Exactly solvable pieces for the SU(3) Heisenberg model on a six-coordinated hexagonal net, J = (1/2, 1, 1/3)

SU(3) spins, each with three colours, sit on an infinite six-coordinated hexagonal net. Its 3D cell has six sites (A1 to A6), and A1(0,0,1) is A1 shifted by (0,0,1) cells. Each cell's 18 bonds form three symmetry classes:
class 1, J₁ = 1/2: A1–A1(0,0,1), A2–A2(0,0,1), A3–A3(0,0,1), A4–A4(0,0,1), A5–A5(0,0,1), A6–A6(0,0,1) (making chains)
class 2, J₂ = 1: A1–A4, A1–A4(0,0,1), A2–A3, A2–A3(0,0,1), A5–A6, A5–A6(0,0,−1) (making chains)
class 3, J₃ = 1/3: A1–A2, A1–A6(0,1,0), A2–A5(−1,0,1), A3–A4(−1,−1,0), A3–A6, A4–A5 (making chains)
H = Σ J Pᵢⱼ counts each bond once, and Pᵢⱼ swaps two sites' colours. Bound the ground-state energy per site, e.

Decimal bounds are rounded outwards (lower ones down, upper ones up). Gaps and percentages come from the printed numbers.

Let pₖ be the mean of ⟨P⟩ over class k. The classes have 1, 1 and 1 bonds per site, so e = (1/2)p₁ + p₂ + (1/3)p₃. An operator inequality on a small piece, averaged over its symmetry copies, constrains p₁, p₂ and p₃ in any state. Minimizing e under such constraints gives a lower bound. A piece's sites are numbered as listed. The sum C of all swaps within a set equals Σ (column − row) over the boxes of its Young diagram, which has at most three rows, and subsets' diagrams combine by the Littlewood–Richardson rule. Diagrams are given by row lengths, in the order of the C terms.

Single bonds allow −1 ≤ p₁, p₂, p₃ ≤ 1, so e ≥ −11/6, with the optimum p = (−1, −1, −1).

Stars.
(a) On the three-arm star {A1, A4, A1(0,0,1), A4(0,0,1)}, P₁₂+P₁₃+P₁₄ = C(1…4) − C(2…4) has minimum −2, at [2,1,1] [2,1] (C = −2, 0), and next −1, at [3,1] [3] (C = 2, 3). Its bonds 1–3 (class 1) and 1–2, 1–4 (class 2) give p₁ + 2p₂ ≥ −2, which the last optimum's −3 violates.
(b) On the four-arm star {A1, A2, A4, A4(0,0,1), A6(0,1,0)}, P₁₂+P₁₃+P₁₄+P₁₅ = C(1…5) − C(2…5) has minimum −2, at [2,2,1] [2,2] (C = −2, 0) and [3,1,1] [3,1] (C = 0, 2), and next −1, at [4,1] [4] (C = 5, 6). Its bonds 1–3, 1–4 (class 2) and 1–2, 1–5 (class 3) give 2p₂ + 2p₃ ≥ −2, which the last optimum's −4 violates.
(c) The four-arm star {A1, A4, A1(0,0,1), A1(0,0,−1), A4(0,0,1)} has the levels of (b). Its bonds 1–3, 1–4 (class 1) and 1–2, 1–5 (class 2) give 2p₁ + 2p₂ ≥ −2, which the last optimum's −4 violates.
By (a), (b) and (c), e = (1/6)(p₁ + 2p₂) + (1/6)(2p₂ + 2p₃) + (1/6)(2p₁ + 2p₂) ≥ −1/3 − 1/3 − 1/3 = −1, now at p = (0, −1, 0).

Simplices gain nothing, as p = (0, −1, 0) still satisfies the one inequality kept for these pieces: p₁ + 2p₂ ≥ −3, from equal weights on the triangle {A1, A4, A4(0,0,1)}.

Complete multipartite pieces gain nothing, as p = (0, −1, 0) still satisfies both inequalities kept for these pieces: 2p₁ + 2p₂ ≥ −2, from equal weights on the square {A1, A4, A1(0,0,−1), A4(0,0,1)} (opposite corners first); and 2p₁ + 2p₃ ≥ −2, from equal weights on the square {A1, A2(0,0,1), A2, A1(0,0,1)} (opposite corners first).

Pieces with weighted inner bonds.
(d) On the triangle {A1, A4, A4(0,0,1)}, 2(P₁₂+P₁₃) − P₂₃ = 2C(1…3) − 3C(2,3) has minimum −3, at [1³] [1,1] (C = −3, −1) and [2,1] [2] (C = 0, 1), and next 3, for example at [2,1] [1,1] (C = 0, −1). Its bonds 2–3 (class 1) and 1–2, 1–3 (class 2), counted with their weights, give −p₁ + 4p₂ ≥ −3, which the last optimum's −4 violates.
The new optimum also rests on a piece of an earlier kind.
(e) On the six-arm star {A1, A2, A4, A1(0,0,1), A1(0,0,−1), A4(0,0,1), A6(0,1,0)}, P₁₂+P₁₃+P₁₄+P₁₅+P₁₆+P₁₇ = C(1…7) − C(2…7) has minimum −2, at [3,3,1] [3,3] (C = 1, 3), [4,2,1] [4,2] (C = 3, 5) and [5,1,1] [5,1] (C = 7, 9), and next −1. Its bonds 1–4, 1–5 (class 1), 1–3, 1–6 (class 2) and 1–2, 1–7 (class 3) give 2p₁ + 2p₂ + 2p₃ ≥ −2, which the last optimum's −2 just meets.
By (c), (e) and (d), e = (2/15)(2p₁ + 2p₂) + (1/6)(2p₁ + 2p₂ + 2p₃) + (1/10)(−p₁ + 4p₂) ≥ −4/15 − 1/3 − 3/10 = −9/10, now at p = (−1/5, −4/5, 0).

Trial states give upper bounds.
A group of n sites, antisymmetrized in n colours, has P = −1 inside. Between groups of n and m sites with s colours in common, ⟨P⟩ = s/(nm).
Colour {A1, A4} with 1,2, {A2, A3} with 2,3, {A5, A6(0,0,−1)} with 2,3, {A6, A5(0,0,1)} with 1,3, {A1(0,0,1), A4(0,0,1)} with 1,3 and {A2(0,0,1), A3(0,0,1)} with 1,2, and repeat by (1,0,0), (0,1,0) and (0,0,2). Then p₁ = 1/4, p₂ = (6 × (−1) + 6 × 1/4)/12 = −3/8 and p₃ = (11 × 1/4 + 1/2)/12 = 13/48, so e ≤ −23/144 < −0.1597.
Colour {A1, A1(0,0,1), A4(0,0,1)} with 1,2,3, {A2, A3, A2(0,0,−1)} with 1,2,3, {A4, A1(0,0,−1), A4(0,0,−1)} with 1,2,3, {A5, A5(0,0,−1), A6(0,0,−1)} with 1,2,3, {A6, A5(0,0,1), A6(0,0,1)} with 1,2,3 and {A2(0,0,1), A3(0,0,1), A3(0,0,2)} with 1,2,3, and repeat by (1,0,0), (0,1,0) and (0,0,3). Then p₁ = (6 × (−1) + 12 × 1/3)/18 = −1/9, p₂ = (12 × (−1) + 6 × 1/3)/18 = −5/9 and p₃ = 1/3, so e ≤ −1/2 = −0.5.
Random colours have e = 11/18, and the second state gains 10/9 on that.

Each row keeps the pieces above it, except in the last column. Gaps run from the exact fractions above to the −1/2 of the second state, relative to that gain.
pieces added | inequalities kept for these pieces (the strongest for each left side) | e ≥ | gap | e ≥ from these and single bonds
single bonds | 6 | −1.8334 | 120% | −1.8334
stars | 16 | −1.0000 | 45% | −1.0000
simplices | 1 | −1.0000 | 45% | −1.8334
complete multipartite pieces | 2 | −1.0000 | 45% | −1.3334
pieces with weighted inner bonds | 23 | −0.9000 | 36% | −1.0834
The last column also rests on:
  3p₁ + 4p₂ + p₃ ≥ −4, from weights 2 (3–4, 3–5) and 1 (1–2, 1–3, 1–4, 1–5) on the 5-site piece {A1, A2, A4(0,0,1), A4, A1(0,0,1)}
  for complete multipartite pieces, e = (1/2)p₂ + (1/3)p₃ + (1/4)(2p₁ + 2p₂) ≥ −1/2 − 1/3 − 1/2 = −4/3
  for pieces with weighted inner bonds, e = (7/48)p₃ + (1/16)(−p₁ + 4p₂) + (3/16)(3p₁ + 4p₂ + p₃) ≥ −7/48 − 3/16 − 3/4 = −13/12
Of the inequalities kept in all rows together, 33 aren't printed above, as no bound in the table needs them.

So −0.9000 ≤ e ≤ −0.5000. The second state leaves slack 2/3 in (c), 4/3 in (e) and 8/9 in (d). Multiplied by 2/15, 1/6 and 1/10, that is 22%, 56% and 22% of the gap of 2/5. With e ≤ −1/2, single bonds and the lettered inequalities force p₁ ≤ 0.500; −0.800 ≤ p₂ ≤ 0.000; p₃ ≥ −0.750.

With unweighted pieces alone, the bound depends on the number of colours as follows:
colours | inequalities that decide | e ≥
2 | 2p₃ ≥ −1 (two-arm star); p₁ + 2p₂ ≥ 0 (triangle) | −1/6
3 | p₁ + 2p₂ ≥ −2 (three-arm star); 2p₂ + 2p₃ ≥ −2 (four-arm star); 2p₁ + 2p₂ ≥ −2 (four-arm star) | −1
4 | p₂ ≥ −1 (bond); 2p₁ + 2p₂ ≥ −3 (four-arm star); 2p₁ + 2p₂ + 2p₃ ≥ −3 (six-arm star) | −5/4
5 | p₁ ≥ −1 (bond); p₂ ≥ −1 (bond); 2p₁ + 2p₂ + 2p₃ ≥ −4 (six-arm star) | −3/2
6 | p₁ ≥ −1 (bond); p₂ ≥ −1 (bond); 2p₁ + 2p₂ + 2p₃ ≥ −5 (six-arm star) | −5/3
8 | p₁ ≥ −1 (bond); p₂ ≥ −1 (bond); p₃ ≥ −1 (bond) | −11/6